The fourth electron miniband of a nonpolar GaN/AlGaN superlattice with eight layers in 17.7 nm

At zero in-plane momentum, an electron's envelope u(z) has H = −(d/dz) p (d/dz) + V, with p = (38.1/m) meV nm² for a relative mass m. These model layers repeat without end:

layer | material | d (nm) | V (meV) | m
1 | Al0.25Ga0.75N | 1.2 | 400 | 0.23
2 | GaN | 3.5 | 0 | 0.2
3 | Al0.25Ga0.75N | 1.2 | 400 | 0.23
4 | GaN | 3 | 0 | 0.2
5 | Al0.25Ga0.75N | 0.5 | 400 | 0.23
6 | GaN | 3.5 | 0 | 0.2
7 | Al0.25Ga0.75N | 0.8 | 400 | 0.23
8 | GaN | 4 | 0 | 0.2

Enclose miniband 4 for all Bloch vectors, in meV.

All bounds are rounded outwards (lower ones down, upper ones up). Widths, gaps and percentages come from the printed bounds.

A free (Neumann) cut lets u jump, so it can only lower the levels. A hard (Dirichlet) one forces u = 0, and can only raise them. Neither leaves any dependence on the Bloch vector. Cutting all eight interfaces leaves boxes with levels V + p(jπ/d)², from j = 0 if free and j = 1 if hard. Here p ≈ 165.652, 190.50, 165.652, 190.50, 165.652, 190.50, 165.652, 190.50 and pπ²/d² ≈ 1135.4, 153.48, 1135.4, 208.91, 6539.7, 153.48, 2554.6, 117.51. Rounded outwards, the free levels start 0, 0, 0, 0, 117 and the hard ones 118, 154, 154, 209, 471.

Cutting through the middles of layers 1, 3, 5 and 7 leaves four wells.

between layers | lowest free levels ≥ | lowest hard levels ≤
1 and 3 | 61.0, 238.5 | 89.6, 358.0
3 and 5 | 58.5, 271.4 | 129.2, 516.9
5 and 7 | 44.5, 213.0 | 107.6, 430.9
7 and 1 | 47.2, 193.9 | 76.8, 307.2

Sorted, these put miniband 4 in [61.0, 129.2] and miniband 5 above 193.9, which proves a gap between them.

Each level is certified by a count. A layer's solution with end values u and w gives ⟨H − E⟩ = a(u² + w²) − 2buw, where q = √(|E − V|/p), a = pq cot qd and b = pq/sin qd (hyperbolic if E < V). Adding these forms gives an exact Schur complement, a cyclic matrix in which neighbouring interfaces couple by −b (the last by +b if u is antiperiodic). So the levels below E number Σ ⌊qd/π⌋, over layers with E > V, plus that matrix's negative pivots (Wittrick–Williams).

By Floquet theory the bottom of miniband 4 is the fourth antiperiodic level. At E = 104.5, with p and q unrounded in the later columns:

layer | E − V | q | qd | a | b
1 | −295.5 | 1.3356 | 1.603 | 239.94 | 92.86
2 | 104.5 | 0.7406 | 2.592 | −230.47 | 270.23
3 | −295.5 | 1.3356 | 1.603 | 239.94 | 92.86
4 | 104.5 | 0.7406 | 2.222 | −107.51 | 177.39
5 | −295.5 | 1.3356 | 0.668 | 379.15 | 307.90
6 | 104.5 | 0.7406 | 2.592 | −230.47 | 270.23
7 | −295.5 | 1.3356 | 1.068 | 280.45 | 172.35
8 | 104.5 | 0.7406 | 2.963 | −779.75 | 792.42

From the interface before layer 1, the diagonal is −539.81, 9.47, 9.47, 132.43, 271.64, 148.68, 49.98, −499.30 and the corner entry 792.42. These rounded entries have pivots −540, 25.4, −2861, 135, 39.3, −2263, 82.3, 13.7, of the same signs as the exact ones, so the count is 0 + 3 = 3 and the bottom is above 104.5.

The top of miniband 4 is the fourth periodic level. At E = 107.1:

layer | E − V | q | qd | a | b
1 | −292.9 | 1.3297 | 1.596 | 239.16 | 93.16
2 | 107.1 | 0.7498 | 2.624 | −251.05 | 288.84
3 | −292.9 | 1.3297 | 1.596 | 239.16 | 93.16
4 | 107.1 | 0.7498 | 2.249 | −115.18 | 183.49
5 | −292.9 | 1.3297 | 0.665 | 378.74 | 308.10
6 | 107.1 | 0.7498 | 2.624 | −251.05 | 288.84
7 | −292.9 | 1.3297 | 1.064 | 279.85 | 172.62
8 | 107.1 | 0.7498 | 2.999 | −996.42 | 1006.61

From the interface before layer 1, the diagonal is −757.26, −11.89, −11.89, 123.98, 263.56, 127.69, 28.80, −716.57 and the corner entry −1006.61. These rounded entries have pivots −757, −0.43, 194358, 124, −8.1, 11843, 21.8, −26.5, of the same signs as the exact ones, so the count is 0 + 4 = 4 and the top is below 107.1.

Bisecting on the same count gives the levels for each choice of cut:

cut at | bottom ≥ | top ≤ | excess over the last row's width | time
every interface | 0 | 209 | 8260% | –
every barrier | 61.0 | 129.2 | 2628% | 0.6 s
middle of layer 1 only | 104.57 | 107.11 | 1.6% | 0.1 s on average
middle of layer 2 only | 79 | 216 | 5380% | –
middle of layer 3 only | 97.6 | 111.9 | 472% | –
middle of layer 4 only | 97 | 215 | 4620% | –
middle of layer 5 only | 79.6 | 116.7 | 1384% | –
middle of layer 6 only | 84 | 212 | 5020% | –
middle of layer 7 only | 98.9 | 112.5 | 444% | –
middle of layer 8 only | 78 | 216 | 5420% | –
no cut | 104.57 | 107.07 | – | 0.1 s

The free cut in layer 5 loses about 25 at the bottom. Adding γu² just after it and subtracting γu² just before it changes nothing in the uncut crystal, but makes the bound 98.44 at γ = −310, 104.57 at γ = −630 and 99.27 at γ = −1300 meV nm. These γ are chosen from the uncut crystal's edge state, as about half, once and twice its p(du/dz)/u ≈ −627 there.

With no cut, the bottom is also at most 104.58 and the top at least 107.06, so the width lies in [2.48, 2.50]. Miniband 3 ends in [78.52, 78.53], so the gap below lies in [26.04, 26.06]. Miniband 5 starts in [217.05, 217.06], so the gap above lies in [109.98, 110.00].